Vibrational levels v = 0 to 4 of ⁹Be³¹P⁺

The ³Σ⁻ state of ⁹Be³¹P⁺, not rotating and with electron spin ignored, is modelled in cm⁻¹ on the whole line by

H = −6.182 d²/dx² + V, V = 14400y² + 500y⁴ + 1600y⁵ + 1200y⁶, y = 1 − e⁻ˣ < 1.

Here x = 1.6(r − 2.059) for a bond length r in Å, and the reduced mass 6.981 u gives the kinetic coefficient K = 6.182. V was fitted to CCSD(T)/def2-TZVPP energies from 1.74 to 2.58 Å (rms error 2 cm⁻¹ about its unrounded minimum) and made to keep a single well outside that range; the rounded numbers define H.

Enclose the eigenvalues E₀ < … < E₄. Could a single Morse curve have these 5 levels? All claims are about this model, not about experiment.

Bounds, including derived ones and any figure marked "at least", are rounded outwards (lower ones down, upper ones up). Unless stated otherwise, widths and differences come from the printed numbers.

A lower bound on E₄ from a trial function needs one on E₅ first. The Morse curve M = 14400(y + 0.001)² − 5 lies under V, since V − M ≈ 4.986 − 28.8y + 500y⁴ + 1600y⁵ + 1200y⁶ is never negative for y ≤ 1 (Sturm's theorem). Its levels, 597.3238(v + ½) − 6.182(v + ½)² − 5, are lower bounds by the min–max principle: E₀ ≥ 292.1, E₁ ≥ 877.0, E₂ ≥ 1449.6, E₃ ≥ 2009.9, E₄ ≥ 2557.7 and E₅ ≥ 3093.2.

As trial functions take φ_v = exp(−(48.04 − v)x − 48.5e⁻ˣ) L_v^(96.08 − 2v)(97e⁻ˣ), with L a Laguerre polynomial. They are the eigenfunctions of a Morse curve close to 14542(y + 0.000825)², and their mean energies ε and variances σ² are rational. Kato's inequalities, ε − σ²/(β − ε) ≤ E_v ≤ ε + σ²/(ε − α) for E_(v−1) ≤ α < ε < β ≤ E_(v+1), pass each level's best bound so far to its neighbour. Going down, the first step is 2571.6107 − 62.249/(3093.2 − 2571.6107) for E₄. Going up from E₀ ≤ 297.001, the first step is 882.1935 + 18.43/585.1925 for E₁.

v | ε | σ² | lower | upper
0 | 297.0002 | 7.688 | 296.987 | 297.001
1 | 882.1935 | 18.43 | 882.161 | 882.225
2 | 1456.1561 | 22.94 | 1456.115 | 1456.197
3 | 2019.1988 | 26.65 | 2019.150 | 2019.247
4 | 2571.6107 | 62.249 | 2571.491 | 2571.724

Lehmann's method uses all functions at once: if (H − λ)(H − 3093.2) is negative on a j-dimensional space, at least j levels lie between λ and 3093.2, and as at most 5 lie below that, E_(5−j) > λ. Take exp(−(44.04 + k)x − 48.5e⁻ˣ) for k = 0, …, N − 1, which span φ₀ to φ₄ at N = 5. With Ritz values from above, the widths, in parts per million of the fundamental (585.2 cm⁻¹), are as follows. The first row is the table above, and the others are taken before rounding. Only the first row's time includes optimizing the exponents.

functions | E₀ | E₁ | E₂ | E₃ | E₄ | time
one each | 24 | 110 | 140 | 170 | 400 | 500 ms
N = 5 | 0.0018 | 0.063 | 9.6 | 32 | 190 | 7 ms
N = 9 | <0.001 | <0.001 | 0.0055 | 0.048 | 27 | 8 ms
N = 13 | <0.001 | <0.001 | <0.001 | <0.001 | <0.001 | 10 ms

Combining the same 5 functions divides the width by 13000 for E₀, and by 2.1 for E₄. For v = 2, ε is provably below E_v (by 0.0019), so the mean alone would have been a false upper bound. The best of these enclosures for ⁹Be³¹P⁺, rounded outwards, are:

v | E_v | E_v − 2E_(v−1) + E_(v−2)
0 | [296.98889, 296.98890] | –
1 | [882.18615, 882.18616] | –
2 | [1456.15803, 1456.15804] | [−11.22540, −11.22536]
3 | [2019.19517, 2019.19518] | [−10.93476, −10.93472]
4 | [2571.55643, 2571.55644] | [−10.67590, −10.67586]

A Morse spectrum has equal second differences, so these levels are not one. Extrapolating it from the lowest three gives 6E₂ − 8E₁ + 3E₀ for v = 4. That lies in [2570.42557, 2570.42574], and is too low by at least 1.1 cm⁻¹.

Gaps and ratios use the printed bounds unless stated. Intermediate decimals and uncertified values are each rounded from full precision.